Making a bootstrap see the offset charge of a loop of four Josephson junctions

Superconducting islands 1, 2 and 3 and the ground, 0, are joined by the junctions 1–2, 1–3, 2–0 (area 2) and 3–0. A junction of the default area, 1, has capacitance C and Josephson energy 0.5, in units of e²/2C. A further capacitance 0.5C joins each of 1–2 and 2–3. H = 4(n − g)ᵀc⁻¹(n − g) + V, where c is the capacitance matrix in units of C, nⱼ = −i ∂/∂φⱼ counts Cooper pairs, with no cut-off, the offset charges are g = (0.3, 0.75, 0.5), and
  V = −cos φ₂ − 0.5 cos φ₃ − 0.5 cos(φ₁ − φ₃) − 0.5 cos(φ₁ − φ₂).
Bound the ground energy E₀.

Bounds, including those on the charging energy, ε and the shift, are rounded outwards (lower ones down, upper ones up). Gaps and percentages come from the printed numbers.

Here c = [2.5, −1.5, −1; −1.5, 4, −0.5; −1, −0.5, 2.5], so the charging energy at g = 0 is (156n₁² + 136n₁n₂ + 152n₁n₃ + 84n₂² + 88n₂n₃ + 124n₃²)/53. With the offsets it is (15600n₁² + 13600n₁n₂ + 15200n₁n₃ + 8400n₂² + 8800n₂n₃ + 12400n₃² − 27160n₁ − 21080n₂ − 23560n₃ + 17869)/5300. With uⱼ = exp(iφⱼ), n − g has the same commutators as n, so squares alone can't prove more than the ground energy at g = 0. But charges are integers, which makes each of these products P nonnegative:
  n₁(n₁ − 1), n₂(n₂ − 1), n₃(n₃ − 1), (n₁ + n₂ − 1)(n₁ + n₂ − 2), (n₁ + n₃)(n₁ + n₃ − 1), (n₂ + n₃ − 1)(n₂ + n₃ − 2), (n₁ − n₃)(n₁ − n₃ + 1), (n₁ − n₂)(n₁ − n₂ + 1), (n₂ − n₃)(n₂ − n₃ − 1), (n₁ + n₂ + n₃ − 1)(n₁ + n₂ + n₃ − 2)

Subtracting
  0.3n₁(n₁ − 1) + 0.9n₃(n₃ − 1) + 0.4(n₁ + n₂ + n₃ − 1)(n₁ + n₂ + n₃ − 2)
leaves the charging energy (11890n₁² + 9360n₁n₂ + 10960n₁n₃ + 6280n₂² + 4560n₂n₃ + 5510n₃² − 19210n₁ − 14720n₂ − 12430n₃ + 13629)/5300, which is at least 0.3822 for all real n. Its offset can only raise the energy, so E₀ ≥ 0.3822 + min ε, where ε is the local energy of any exp F under (1189n₁² + 936n₁n₂ + 1096n₁n₃ + 628n₂² + 456n₂n₃ + 551n₃²)/530 + V. Take
  F = 0.48 cos φ₂ + 0.24 cos φ₃ + 0.21 cos(φ₁ − φ₃) + 0.25 cos(φ₁ − φ₂)
  ∂₁F = −0.21 sin(φ₁ − φ₃) − 0.25 sin(φ₁ − φ₂)
  ∂₂F = −0.48 sin φ₂ + 0.25 sin(φ₁ − φ₂)
  ∂₃F = −0.24 sin φ₃ + 0.21 sin(φ₁ − φ₃)
  ε = (−2598917 − 387024 cos φ₁ − 4571200 cos φ₂ − 2655200 cos φ₃ − 2595200 cos(φ₁ − φ₃) − 895000 cos(φ₁ − φ₂) + 1446912 cos 2φ₂ + 525312 cos(φ₂ + φ₃) − 946362 cos(φ₂ − φ₃) + 317376 cos 2φ₃ + 483840 cos(φ₁ + φ₂ − φ₃) + 3024 cos(φ₁ − 2φ₃) + 384000 cos(φ₁ − φ₂ + φ₃) − 867840 cos(φ₁ − φ₂ − φ₃) + 384000 cos(φ₁ − 2φ₂) + 284004 cos(2φ₁ − 2φ₃) + 421050 cos(2φ₁ − φ₂ − φ₃) + 550625 cos(2φ₁ − 2φ₂))/10600000
A sum of squares proves ε ≥ −1.11, so E₀ ≥ −0.7278. On the charge states (0, 0, 1), (0, 1, 0), (0, 1, 1), (0, 2, 0), (1, 0, 0), (1, 1, 0),
  H = [6709/5300, 0, −0.5, 0, −0.25, 0; 0, 5189/5300, −0.25, −0.5, −0.25, 0; −0.5, −0.25, 2829/5300, 0, 0, −0.25; 0, −0.5, 0, 9309/5300, 0, −0.25; −0.25, −0.25, 0, 0, 6309/5300, −0.5; 0, 0, −0.25, −0.25, −0.5, 7229/5300],
and the vector (0.5, 0.49, 1, 0.2, 0.39, 0.38) gives E₀ ≤ 0.07.

Level L imposes ⟨O†O⟩ ≥ 0 on products of up to L of V's exponentials, or up to L − 1 and one charge, and ⟨O†PO⟩ ≥ 0 on products of up to L − 1. The duals are checked exactly. The gap is the distance to the best upper bound, relative to the shift E₀(g) − E₀(0) ≈ 0.305.

L | free moments | lower bound without P | with P | gap | seconds
1 | 38 | −0.76 | −0.60 | 1.4 | 0.07
2 | 340 | −0.4855 | −0.1974 | 0.12 | 10

A trial state with all |nⱼ| ≤ 9 gives E₀ ≤ −0.161. At g = 0, the last bound without P and a similar trial state put E₀(0) in [−0.4855, −0.4666], so the shift lies in [0.2692, 0.3245]. At level 2 the heaviest term with P is about 0.68 O†PO, with P = n₁(n₁ − 1) and O ≈ 1 + 0.2u₃⁻¹ − 0.1u₂⁻¹ − 0.1u₁u₃⁻¹ − 0.1u₁⁻¹u₂ − 0.1u₁⁻¹u₃, rounded to tenths and without any smaller terms.

kept at level 2 (selected cases) | lower bound | part of the full gain
no P | −0.4855 | 0%
only ⟨P⟩ ≥ 0 | −0.3356 | 52.0%
only single islands' P | −0.2380 | 85.9%
only P = n₁(n₁ − 1) | −0.3841 | 35.2%
only P = n₂(n₂ − 1) | −0.4612 | 8.4%
only P = n₃(n₃ − 1) | −0.2908 | 67.6%
only P = (n₁ + n₂ − 1)(n₁ + n₂ − 2) | −0.4854 | 0.03%
only P = (n₁ + n₃)(n₁ + n₃ − 1) | −0.4474 | 13.2%
only P = (n₂ + n₃ − 1)(n₂ + n₃ − 2) | −0.4728 | 4.4%
only P = (n₁ + n₂ + n₃ − 1)(n₁ + n₂ + n₃ − 2) | −0.4096 | 26.3%
everything | −0.1974 | 100%

The last optimum without P has ⟨n⟩ = g, and its least ⟨P⟩ is ⟨n₃(n₃ − 1)⟩ = −0.18, which no integer charge allows.

As the first offset varies, with the products P shifted to follow it:

g₁ | E₀, from level 2 and a trial state
0 | [−0.232, −0.193]
0.2 | [−0.208, −0.170]
0.4 | [−0.189, −0.151]
0.6 | [−0.195, −0.153]
0.8 | [−0.230, −0.192]